Rydberg blockade on a 20-site patch of the triangular lattice, at detuning Δ = 3

20 atoms sit on a triangular grid of spacing 1 (dots are empty):
 1   2   .   .   .
   3   4   5   .
 6   7   8   9  10
  11  12  13  14
15  16  17  18   .
   .   .  19   .
 .   .   .  20   .
A radius of 1.3 blockades 40 pairs. No such pair may be doubly excited. In units of half the Rabi frequency, H = −Σ σˣᵢ − Δk on the allowed configurations, where k counts excited atoms and Δ = 3. Bound the lowest energy E₀.

Bounds, including those on Hψ/ψ, ⟨k⟩ and the cliques' levels, are rounded outwards (lower ones down, upper ones up). Widths come from the printed bounds.

Keeping the blockade only inside the cliques {1,2,3}, {4,5,8}, {6}, {7,12}, {9,10,14}, {11,15,16}, {13,17,18}, {19,20} enlarges the space, which can only lower the energy. Each clique is then a superatom whose drive grows as √size, with lowest level −(3 + √(9 + 4×3))/2 > −3.792, −(3 + √(9 + 4×2))/2 > −3.562 and −(3 + √(9 + 4×1))/2 > −3.303, so E₀ ≥ −5×3.792 − 2×3.562 − 3.303 = −29.387.

Off-diagonal elements are ≤ 0, so E₀ ≥ min Hψ/ψ for any ψ > 0 (Barta). The N(k) configurations with k excitations leave at most F(k) atoms free to be excited. Take ψ = 1.43ᵏ. Then Hψ/ψ (last column) is lowest for an excited set that leaves the most free:
k | N | such a set | its free atoms | F | −k/1.43 − 3k − 1.43F ≥
0 | 1 | {} | {1…20} | 20 | −28.6
1 | 20 | {20} | {1…18} | 18 | −29.44
2 | 150 | {1,20} | {4…18} | 15 | −28.85
3 | 542 | {1,6,15} | {4,5,8,9,10,12,13,14,17,18,19,20} | 12 | −28.26
4 | 1009 | {1,6,15,20} | {4,5,8,9,10,12,13,14,17,18} | 10 | −29.1
5 | 963 | {1,4,6,15,20} | {9,10,12,13,14,17,18} | 7 | −28.51
6 | 448 | {1,4,6,10,15,20} | {12,13,17,18} | 4 | −27.92
7 | 88 | {1,4,6,12,15,18,20} | {9,10} | 2 | −28.76
8 | 4 | {1,4,6,9,12,15,18,20} | {} | 0 | −29.6
So this ψ gives E₀ ≥ −29.60. From above, ψ = 5.7ᵏ weights the rows by N×32.49ᵏ, mostly k = 6 (5.9%), k = 7 (37.8%) and k = 8 (55.9%). The unrounded weights give ⟨k⟩ ≥ 7.491, so E₀ ≤ −(3 + 2/5.7)⟨k⟩ ≤ −25.10.

Now let ψ be any function of k. Barta gives E₀ ≥ −28.7 if every ratio r(k) = ψ(k+1)/ψ(k) has F(k)r(k) ≤ 28.7 − 3k − k/r(k−1). Rounding each down:
  r(0) = 28.7/20 → 1.435
  r(1) = (28.7 − 3 − 1/1.435)/18 → 1.389
  r(2) = (28.7 − 6 − 2/1.389)/15 → 1.417
  r(3) = (28.7 − 9 − 3/1.417)/12 → 1.465
  r(4) = (28.7 − 12 − 4/1.465)/10 → 1.396
  r(5) = (28.7 − 15 − 5/1.396)/7 → 1.445
  r(6) = (28.7 − 18 − 6/1.445)/4 → 1.636
  r(7) = (28.7 − 21 − 7/1.636)/2 → 1.71
and finally 28.7 − 24 − 8/1.71 ≈ 0.022 ≥ 0. This is a tridiagonal eigenproblem with squared off-diagonals (k+1)F(k) = 20, 36, 45, 48, 50, 42, 28, 16. Rayleigh's upper bound replaces F(k) by its mean (k+1)N(k+1)/N(k), giving 20, 2²×150/20 ≈ 30.0, 3²×542/150 ≈ 32.5, 4²×1009/542 ≈ 29.8, 5²×963/1009 ≈ 23.9, 6²×448/963 ≈ 16.7, 7²×88/448 ≈ 9.63, 8²×4/88 ≈ 2.91.

Barta's and Rayleigh's bounds, each optimized separately, with parameters counted after symmetry and widths relative to the 2.8776 that driving provably gains below −24:
  ψ(k), from the two tridiagonal eigenvalues (8 parameters): [−28.6923, −25.2300], 120%
  a factor per excited atom (20 parameters, 0.2 s): [−27.8761, −26.8280], 36%
  × a function of k (27 parameters, 0.2 s): [−27.4551, −26.8287], 22%
  × a factor per free atom (43 parameters, 1 s): [−26.9559, −26.8716], 2.9%
  × pair factors at distance 2 in the blockade graph (92 parameters, 9 s): [−26.9341, −26.8718], 2.2%
  eigenvector (all 3225 configurations): [−26.8777, −26.8776]

Eigenvectors also give E₀ ≥ −25.0898 at Δ = 2.75 and −28.6914 at 3.25. By concavity in Δ, the ground state's ⟨k⟩ lies between 4(26.8776 − 25.0898) = 7.1512 and 4(28.6914 − 26.8776) = 7.2552. So a measurement finds one of the 4 maximum independent sets with probability ≥ ⟨k⟩ − 7 ≥ 0.1512 (numerically 0.44).